Lower bounds from smaller clusters, for charges (−1, +4, −1, −1) of masses (10, 1.5, 1.5, 1)

Four point charges move in continuous three-dimensional space, with H = Σ pᵢ²/2mᵢ + Σᵢ<ⱼ qᵢqⱼ/rᵢⱼ and ħ = 1. Particles 1 to 4 have charges −1, +4, −1, −1 and masses 10, 1.5, 1.5, 1. E is the bottom of the spectrum, at zero total momentum. Labels such as 12 name groups of particles. Bound E by splitting H.

Bounds are rounded outwards (lower ones down, upper ones up). Gaps, and percentages of them, come from the printed numbers.

If H is split into pieces, E is at least the sum of their ground energies. An attraction −g/r with kinetic energy νk²/2, where the momentum k is conjugate to the separation, has the ground energy −g²/(2ν). An isolated pair has ν = 1/mᵢ + 1/mⱼ:
attracting pairs | g | ν | energy alone
12 | 4 | 23/30 | −10.43
23 | 4 | 4/3 | −6
24 | 4 | 5/3 | −4.8

Drop the repulsions (13, 14, 34) and divide each particle's kinetic energy equally among its attractions. Rounded down, the pairs get ν₁₂ = 0.3222; ν₂₃ = 8/9; ν₂₄ = 11/9, so E ≥ −½[16/0.3222 + 16/(8/9) + 16/(11/9)] ≥ −40.375. Better, particle 2 gives 0.92 to 12 and 0.08 to 23. Then ν₁₂ = 0.7133; ν₂₃ = 0.72; ν₂₄ = 1, and E ≥ −½[16/0.7133 + 16/0.72 + 16/1] ≥ −30.327.

At zero total momentum p₁ can be eliminated, and any combination Σcₙpₙ with cⱼ − cᵢ = 1 (and c₁ = 0) is conjugate to the separation of i and j. A semidefinite program picks
k₁₂ = p₂ + 0.42p₃ + 0.4p₄, ν₁₂ = 0.676
k₂₃ = −0.23p₂ + 0.77p₃ − 0.01p₄, ν₂₃ = 1.075
k₂₄ = −0.15p₂ − 0.01p₃ + 0.85p₄, ν₂₄ = 1.359
To three decimals, Σνk² is 0.763p₂² + 0.757p₃² + 1.09p₄² + 0.191p₂·p₃ + 0.199p₂·p₄ + 0.187p₃·p₄, and twice the kinetic energy is 0.767p₂² + 0.767p₃² + 1.1p₄² + 0.2p₂·p₃ + 0.2p₂·p₄ + 0.2p₃·p₄. Unrounded, the latter minus the former is positive semidefinite. So E ≥ −½[16/0.676 + 16/1.075 + 16/1.359] ≥ −25.163.

A triple can also keep part of a repulsion. Each takes a positive part of the kinetic form, which fixes its three ν (rounded here, with their shares of the isolated values; the rest of each is spent in triples that lack that pair). Its energy is at least inf (hφ)/φ for its Hamiltonian h and any φ > 0 (Barta). Here log φ is a polynomial of 255 terms in compactified distances, and Bernstein expansions verify the infimum. With optimized shares:
123: potential −2.52/r₁₂ − 2.6/r₂₃ + 1/r₁₃, with ν₁₂ = 0.4752 (62%), ν₂₃ = 0.8408 (63%), ν₁₃ = 0.4040 (53%). Its pair 12 alone would have −6.682, and the triple is above −9.1766.
124: potential −1.48/r₁₂ − 2.16/r₂₄ + 1/r₁₄, with ν₁₂ = 0.2756 (36%), ν₂₄ = 0.8096 (49%), ν₁₄ = 0.4538 (41%). Its pair 12 alone would have −3.974, and the triple is above −5.2464.
234: potential −1.4/r₂₃ − 1.84/r₂₄ + 1/r₃₄, with ν₂₃ = 0.4241 (32%), ν₂₄ = 0.7065 (42%), ν₃₄ = 0.6549 (39%). Its pair 24 alone would have −2.396, and the triple is above −3.1789.
So E ≥ −9.1766 − 5.2464 − 3.1789 ≥ −17.602.

From above, 200 correlated Gaussians give E ≤ −17.326, in ball arithmetic. Relative to that energy:
pieces | E ≥ | gap | seconds
pairs, equal shares | −40.375 | 133% | –
pairs, tuned shares | −30.327 | 75% | –
pairs, mixed momenta | −25.163 | 45% | 0.02
triples | −17.602 | 1.6% | 59
Thus −17.602 ≤ E ≤ −17.326, from the row for triples. Triples close 96% of the gap that pairs leave.

The rest is uncertified. The triples' own trial energies add up to −17.556, so up to about 17% of their gap comes from bounding them, and the rest from the splitting. With the repulsions dropped, the best triples would give about −24.6. In the Gaussian state the repulsion is 2.53 (13), 1.84 (14) and 1.44 (34), or 74% of the pairs' gap of 7.837. Each triple's mean in that state exceeds its bound. The last column is the loss, relative to |E|, of the best splitting without that triple and its copies.
triple | mean | excess, over all copies | loss without it
123 | −9.0909 | 0.0857 | 18%
124 | −5.1590 | 0.0874 | 13%
234 | −3.0761 | 0.1028 | 8.8%

The relaxations' optimal ⟨1/r⟩, beside the Gaussian state's:
pairs | coupling | pairs' optimum | triples' optimum | Gaussians
12 | −4 | 5.92 | 5.4 | 5.35
13 | +1 | dropped | 2.5 | 2.53
14 | +1 | dropped | 1.8 | 1.84
23 | −4 | 3.72 | 2.8 | 2.81
24 | −4 | 2.94 | 2.0 | 1.96
34 | +1 | dropped | 1.4 | 1.44